Casimir inequalities for the spin-1 Heisenberg ladder with unequal diagonals

Each cell n ∈ ℤ has spins aₙ and bₙ of length 1 (ħ = 1), and

H = Σₙ [4 (aₙ·aₙ₊₁ + bₙ·bₙ₊₁) + 2 aₙ·bₙ + aₙ·bₙ₊₁ + 3 bₙ·aₙ₊₁].

Bound the ground-state energy per cell, e, in exact rationals by adding angular momenta.

Bounds and percentage ranges are rounded outwards (lower ends down, upper ends up), but a fraction's decimal after ≈ is rounded to the nearest. The gap and percentages come from the printed bounds.

Averaged over n, let x = ⟨aₙ·aₙ₊₁ + bₙ·bₙ₊₁⟩/2, y = ⟨aₙ·bₙ⟩, z = ⟨aₙ·bₙ₊₁⟩ and u = ⟨bₙ·aₙ₊₁⟩, so that e = 8x + 2y + z + 3u. A block here is two groups of spins, with one coupling inside each and one between them. The pairs in a group of total length A add up to [A(A + 1) − Σs(s + 1)]/2, and groups of lengths A ≥ B have a scalar product in [−B(A + 1), AB]. A block's lowest level, averaged over its images under the lattice's symmetries, is a linear inequality on the means, and a linear program combines these.

Single bonds give x ≥ −2, y ≥ −2, z ≥ −2 and u ≥ −2, so e ≥ −16 − 4 − 2 − 6 = −28.

Blocks of three spins:
- a₂·(a₁ + a₃) ≥ −1×(2 + 1), so x ≥ −3/2 (the last optimum had −2).
- With a₁ + b₁ of length 0, 1 or 2, 2 b₂·(a₁ + b₁) + a₁·b₁ is at least 0 − 2 = −2, −4 − 1 = −5 or −6 + 1 = −5, so 2x + y + 2z ≥ −5 (was −10).
- With a₁ + b₁ of length 0, 1 or 2, 2 a₂·(a₁ + b₁) + a₁·b₁ is at least 0 − 2 = −2, −4 − 1 = −5 or −6 + 1 = −5, so 2x + y + 2u ≥ −5 (was −10).
Then e = 4x + (1/2)(2x + y + 2z) + (3/2)(2x + y + 2u) ≥ −6 − 5/2 − 15/2 = −16. An optimal point is x = −3/2, y = 0, z = −1, u = −1.

Blocks of four spins:
- (a₁ + b₁ + a₂ + b₂)² ≥ 0 puts its six pairs' sum at or above (0 − 4×2)/2, so 2x + 2y + z + u ≥ −4 (was −5).
- a₂·(a₁ + b₁ + a₃) ≥ −1×(3 + 1), so 2x + u ≥ −4.
Then e = 2x + (2x + 2y + z + u) + 2(2x + u) ≥ −3 − 4 − 8 = −15. An optimal point is x = −3/2, y = 1/2, z = −1, u = −1.

Blocks of five spins:
- With a₂ + b₂ of length 0, 1 or 2, (a₂ + b₂)·(a₁ + b₁ + a₃) + 2 a₂·b₂ is at least 0 − 4 = −4, −4 − 2 = −6 or −8 + 2 = −6, so 3x + 2y + z + 2u ≥ −6 (was −13/2).
Then e = 3x + (3x + 2y + z + 2u) + (2x + u) ≥ −9/2 − 6 − 4 = −29/2 = −14.5. An optimal point is x = −3/2, y = 3/4, z = −1, u = −1. Such blocks of six gain nothing in x, y, z and u alone.

Bring in the uncoupled p = ⟨bₙ·aₙ₊₂⟩ and q = ⟨aₙ·aₙ₊₂ + bₙ·bₙ₊₂⟩/2, which must cancel in the end:
- With a₂ + b₂ of length 0, 1 or 2, 2 (a₂ + b₂)·(a₁ + b₁ + a₃ + b₃) + 5 a₂·b₂ is at least 0 − 10 = −10, −10 − 5 = −15 or −20 + 5 = −15, so 8x + 5y + 4z + 4u ≥ −15 (was −65/4).
- With a₁ + b₁ + a₃ of length 0, 1, 2 or 3, 3 a₂·(a₁ + b₁ + a₃) + a₁·b₁ + a₁·a₃ + b₁·a₃ is at least 0 − 3 = −3, −6 − 2 = −8, −9 + 0 = −9 or −12 + 3 = −9, so 6x + y + 3u + p + q ≥ −9.
- With a₁ + b₁ of length 0, 1 or 2, −2 a₃·(a₁ + b₁) + a₁·b₁ is at least 0 − 2 = −2, −2 − 1 = −3 or −4 + 1 = −3, so y − 2p − 2q ≥ −3.
Then e = 2x + (1/4)(8x + 5y + 4z + 4u) + (1/2)(6x + y + 3u + p + q) + (1/2)(2x + u) + (1/4)(y − 2p − 2q) ≥ −3 − 15/4 − 9/2 − 2 − 3/4 = −14. An optimal point is x = −3/2, y = 1, z = −1, u = −1, p = 1, q = 1.

All two-group blocks of up to six among seven consecutive spins (ordered a₁, b₁, a₂, …), with 9 unknowns, stay at −14. The uncoupled p and q were picked with hindsight, by trying subsets of the means in this program's certificate.

From above, take products of blocks in which two groups at full length are coupled to their least total spin. The projection theorem gives the moments, and a bond between blocks has their product. Periods of 1, 2, 3 and 4 cells were searched.
- Single spins, repeated every two cells: point a₁, b₁ up and a₂, b₂ down. Then x = −1, y = 1, z = −1 and u = −1, so e ≤ −10.
- Pairs: nothing lower was found.
- Up to four spins, repeated every four cells: couple a₁ + b₁ + a₃ (spin 3) with a₂ to total spin 2, pointing up, so that, for example, ⟨a₁·a₂⟩ = −4/3, ⟨aᶻ₁⟩ = 8/9 and ⟨aᶻ₂⟩ = −2/3; likewise b₂ + a₄ + b₄ with b₃, pointing down. Then x = (−4×4/3 − 4×64/81)/8 = −86/81, y = (2×1 + 2×16/27)/4 = 43/54, z = (−3×64/81 − 4/9)/4 = −19/27 and u = (−2×4/3 − 2×64/81)/4 = −86/81, so e ≤ −874/81 ≈ −10.7901.

Numerically, locally translation-invariant density matrices on 7 spins certify e ≥ −13.440 (0.8 s for the best cluster tried), and a matrix-product state of bond dimension 32 certifies e ≤ −12.766 (1 s). The gap between the rational bounds −14 and −874/81 is 3.21, about 25% of |e| ≈ 12.766. By the numerical bounds, the rational lower bound's own error is 17 to 39% of that gap.

The matrix-product state has x = −1.2954, y = 0.8856, z = −0.7981, u = −1.1256, p = 0.8780 and q = 0.8128 (uncertified). Its excess over −14, which includes its own error, is the sum of each inequality's slack times its multiplier:

inequality | slack | multiplier | product
x ≥ −3/2 | 0.2046 | 2 | 0.4092
8x + 5y + 4z + 4u ≥ −15 | 1.3700 | 1/4 | 0.3425
6x + y + 3u + p + q ≥ −9 | 0.4272 | 1/2 | 0.2136
2x + u ≥ −4 | 0.2836 | 1/2 | 0.1418
y − 2p − 2q ≥ −3 | 0.5040 | 1/4 | 0.1260

These products, from the rounded means, add up to 1.2331.

With coupling J on the u bonds, e = 8x + 2y + z + Ju. Keep to coupled pairs. Other blocks then matter too:
- With a₁ + b₂ and b₁ + a₂ of lengths (0, 0), (0, 1), (0, 2), (1, 0), (1, 1), (1, 2), (2, 0), (2, 1) or (2, 2), 2 (a₁ + b₂)·(b₁ + a₂) + 3 a₁·b₂ + b₁·a₂ is at least −8, −7, −5, −5, −8, −8, 1, −4 or −8, so 4x + 4y + 3z + u ≥ −8.
- With a₁ + b₂ of length 0, 1 or 2, 2 (a₁ + b₂)·(b₁ + a₂) + 3 a₁·b₂ is at least 0 − 6 = −6, −6 − 3 = −9 or −12 + 3 = −9, so 4x + 4y + 3z ≥ −9.
- a₂·(a₁ + b₂ + a₃) ≥ −1×(3 + 1), so 2x + y ≥ −4.
- With a₁ + b₂ and b₁ + a₂ of lengths (0, 0), (0, 1), (0, 2), (1, 0), (1, 1), (1, 2), (2, 0), (2, 1) or (2, 2), 2 (a₁ + b₂)·(b₁ + a₂) + a₁·b₂ + 3 b₁·a₂ is at least −8, −5, 1, −7, −8, −4, −5, −8 or −8, so 4x + 4y + z + 3u ≥ −8.
- b₂·(a₁ + a₃) ≥ −1×(2 + 1), so z + u ≥ −3.

J | optimal x, y, z, u | e ≥
0 to 1/3 | −3/2, −1, 1/3, 1 | −41/3 + J
1/3 to 1 | −3/2, −1, 1/2, 1/2 | −27/2 + (1/2)J
1 to 17/11 | −3/2, −1/3, −1/6, −1/6 | −77/6 − (1/6)J
17/11 to 2 | −3/2, 1/5, −1/10, −9/10 | −117/10 − (9/10)J
2 to 9/2 | −3/2, 1/3, −1/6, −1 | −23/2 − J
9/2 to 16 | −1, 1, −1, −2 | −7 − 2J